The hyperfine ground state of an organic radical with 14 nuclei

A spin 1/2, S₁, has H = Σ A S₁·I (model values, MHz) with 4 × ¹⁹F (I = 1/2, A = 40), 4 × ¹⁴N (I = 1, A = 24) and 6 × ¹H (I = 1/2, A = 3). Bound the lowest energy E₀.

Bounds are rounded outwards (lower ones down, upper ones up), term by term in the sums for δ. Errors come from the printed bounds.

E₀ is at least the sum of the minima of H's parts, and for spins a ≤ b a dot product lies between −a(b+1) and ab. Nucleus by nucleus, E₀ ≥ −4×40×(1/2)×(1/2 + 1) − 4×24×(1/2)×(1 + 1) − 6×3×(1/2)×(1/2 + 1) = −229.5.

Call the groups' total spins S₂ to S₄. A star of bonds has no sign problem, so by Perron–Frobenius the ground state has each at its largest size, K = 4×1/2 = 2 for S₂, 4×1 = 4 for S₃ and 6×1/2 = 3 for S₄. Lieb–Mattis gives its total spin, S = |2 + 4 + 3 − 1/2| = 17/2. The collinear state gives E₀ ≤ −(1/2)×(40×2 + 24×4 + 3×3) = −92.5, and group by group E₀ ≥ −40×(1/2)×(2 + 1) − 24×(1/2)×(4 + 1) − 3×(1/2)×(3 + 1) = −126.

Slice the couplings into nested layers, each with one coupling to a sum of spins S(…):
  16 S₁·S₂ ≥ −16×(1/2)×(2 + 1) = −24
  21 S₁·S(2,3) ≥ −21×(1/2)×(6 + 1) = −73.5
  3 S₁·S(2,3,4) ≥ −3×(1/2)×(9 + 1) = −15
So E₀ ≥ −112.5.

For spin 1/2 and A > 0 the ground state has every group up and the central spin down, mixed with single flip-flops. Its energy is −ΣAK/2 − δ, where the secular equation reads δ = Σ A²K/(2ΣAK + 2δ − A). Here 2ΣAK = 370 and A²K = 40²×2 = 3200, 24²×4 = 2304, 3²×3 = 27. The right side falls with δ, so upper and lower bounds alternate, starting from half the largest A:
  δ ≤ 20 gives δ ≥ 3200/370 + 2304/386 + 27/407 ≥ 8.64 + 5.96 + 0.06 = 14.66
  δ ≥ 14.66 gives δ ≤ 3200/359.32 + 2304/375.32 + 27/396.32 ≤ 8.91 + 6.14 + 0.07 = 15.12
  δ ≤ 15.12 gives δ ≥ 3200/360.24 + 2304/376.24 + 27/397.24 ≥ 8.882 + 6.123 + 0.067 = 15.072
  δ ≥ 15.072 gives δ ≤ 3200/360.144 + 2304/376.144 + 27/397.144 ≤ 8.886 + 6.126 + 0.068 = 15.08
So E₀ ≥ −(370/4 + 15.08) = −107.58, and E₀ ≤ −107.572.

From above, couple spins of sizes a and b to c (a ⊗ b → c), step by step. In a coupled state Sᵢ acts as gᵢS(X) (projection theorem), with g = 1 at first. Joining X to Y adds the energy G times the product S(X)·S(Y), where G = Σ A gᵢgⱼ over the bonds between them:
  Align S(2,3) to 6: g = 1/3 for spin 2 and 2/3 for spin 4.
  S₁ with S(2,3), 1/2 ⊗ 6 → 11/2: product (35.75 − 0.75 − 42)/2 = −3.5, G = 40×(1/3) + 24×(2/3) = 88/3, energy −308/3; g scales by (0.75 − 3.5)/35.75 = −1/13 and 14/13.
  S(1,2,3) with S₄, 11/2 ⊗ 3 → 17/2: product (80.75 − 35.75 − 12)/2 = 16.5, G = 3×(−1/13) = −3/13, energy −99/26.
So E₀ ≤ −308/3 − 99/26 = −8305/78, with S = 17/2.

Diagonalizing 4 states certifies −107.5782 ≤ E₀ ≤ −107.5781 MHz. Measured from the upper end, and relative to the 15.0781 that it gains below the collinear state, the errors are 809% for nuclei, 122% for groups, 33% for layers, 0.013% for δ's lower bound on E₀ and 7.3% for the coupled state. At total Sᶻ = 17/2, ⟨Sᶻ⟩ ≈ −0.424 for S₁, 1.954 for S₂, 3.970 for S₃ and 3.000 for S₄.